Barta's bound for the Heisenberg model on a 15-site fragment of the simple cubic lattice

For 15 spins 1/2, H = Σ Sᵢ·Sⱼ over 20 bonds: the path 7–8–…–11, 1–3, 1–6, 2–3, 2–8, 3–4, 3–5, 3–9, 4–10, 5–12, 6–9, 6–13, 9–12, 9–14, 12–15, 13–14, 14–15. Bound the lowest energy E with total Sᶻ = 3/2, and the step from E to the lowest energy with Sᶻ = 5/2.

Bounds are rounded outwards (lower ones down, upper ones up) unless marked “about”. Errors and the step's range come from the printed bounds.

Rotating the sublattice {3,6,8,10,12,14} by π about z (Marshall) makes every exchange element −1/2, so E ≥ min Hψ/ψ for any ψ > 0 on the 5005 configurations with 6 spins down. By Lieb–Mattis the ground state has spin (9 − 6)/2 = 3/2, so E is its energy. If a counts antiparallel bonds, ψ = 1 has Hψ/ψ = 5 − a. As a is at most 20 and averages 20×2×6×9/(15×14) = 72/7, −15 ≤ E ≤ −5.285.

Take ψ = tᵃ with t = 1.24. Exchanging an antiparallel bond's spins adds −½t^(the change in a) to the diagonal energy. The worst configuration at each a:
a | configurations | down spins of the worst | Hψ/ψ
20 | 1 | {3,6,8,10,12,14} | −5 − ½(2t⁻² + 8t⁻³ + 4t⁻⁵ + 5t⁻⁷ + t⁻⁹) ≥ −9.058
18 | 2 | {3,6,7,10,12,14} | −4 − ½(t² + t⁻² + 8t⁻³ + 7t⁻⁵ + t⁻⁷) ≥ −8.497
17 | 8 | {3,5,6,8,10,14} | −3.5 − ½(t³ + t⁻¹ + 2t⁻² + 8t⁻³ + 5t⁻⁵) ≥ −8.458
16 | 19 | {1,3,8,10,12,13} | −3 − ½(2t + 2t⁻¹ + 2t⁻² + 10t⁻³) ≥ −8.320
15 | 103 | {3,8,9,10,13,15} | −2.5 − ½(2t + 2 + 7t⁻¹ + 4t⁻³) ≥ −8.612
14 | 174 | {3,8,9,10,12,13} | −2 − ½(2t³ + t + 2 + 6t⁻¹ + 3t⁻³) ≥ −8.733
13 | 330 | {3,6,8,9,10,12} | −1.5 − ½(t⁷ + 2t + 2 + 4t⁻¹ + 4t⁻³) ≥ −8.656
12 | 714 | {5,6,8,9,10,14} | −1 − ½(t⁵ + t³ + 5t + 2 + 3t⁻¹) ≥ −8.729
11 | 885 | {6,8,9,10,12,14} | −0.5 − ½(t⁹ + 4t + 2 + 4t⁻¹) ≥ −9.059
10 | 958 | {1,6,8,9,10,12} | −½(2t⁵ + 2t³ + 4t + 2) ≥ −8.319
9 | 872 | {6…10,12} | 0.5 − ½(t⁷ + t⁵ + t³ + 5t + 1) ≥ −7.773
8 | 533 | {6,8,9,10,13,14} | 1 − ½(t⁷ + t⁵ + 2t³ + 2t + 2) ≥ −6.867
7 | 303 | {1…5,13} | 1.5 − ½(t⁹ + 3t³ + 2t + t⁻¹) ≥ −6.469
6 | 83 | {1…5,7} | 2 − ½(t⁹ + 3t³ + t + 1) ≥ −5.446
5 | 19 | {2,7,8,13,14,15} | 2.5 − ½(3t⁵ + 2t³) ≥ −3.805
4 | 1 | {2,4,7,8,10,11} | 3 − ½(2t⁵ + 2t³) ≥ −1.839
So E ≥ −9.059. Raising t worsens the row a = 11, and lowering it a = 20. Numerically, those values of a hold 4.8% and 22% of the true state's weight.

For comparison, H is the sum of the stars of 3 and 5 bonds around {3,6,8,10,12,14}, with the minima −(3 + 2)/4 and −(5 + 2)/4, so E ≥ −5×1.25 − 1.75 = −8.

The eigenvector certifies −7.44787 ≤ E ≤ −7.44786. Barta's and Rayleigh's bounds, each optimized, with parameters counted after symmetry and errors relative to that upper end:
  tᵃ (1 parameter): −9.058 (22%) and −6.756 (9.3%)
  a factor per bond and site (19 parameters, 0.2 s): −7.941 (6.6%) and −7.239 (2.8%)
  + pairs at distance 2 (36 parameters, 0.5 s): −7.753 (4.1%) and −7.368 (1.1%)
  + all pairs (47 parameters, 0.4 s): −7.730 (3.8%) and −7.387 (0.82%)
Rayleigh's best t is about 1.419, and at its unrounded value Barta's bound is about −17.4.

With 5 spins down, such functions give [−6.725, −6.398]. So by them alone the step lies between −6.725 + 7.387 = 0.662 and −6.398 + 7.73 = 1.332. That sector's eigenvector certifies [−6.42959, −6.42958], and the two eigenvectors narrow the difference to [1.01827, 1.01829].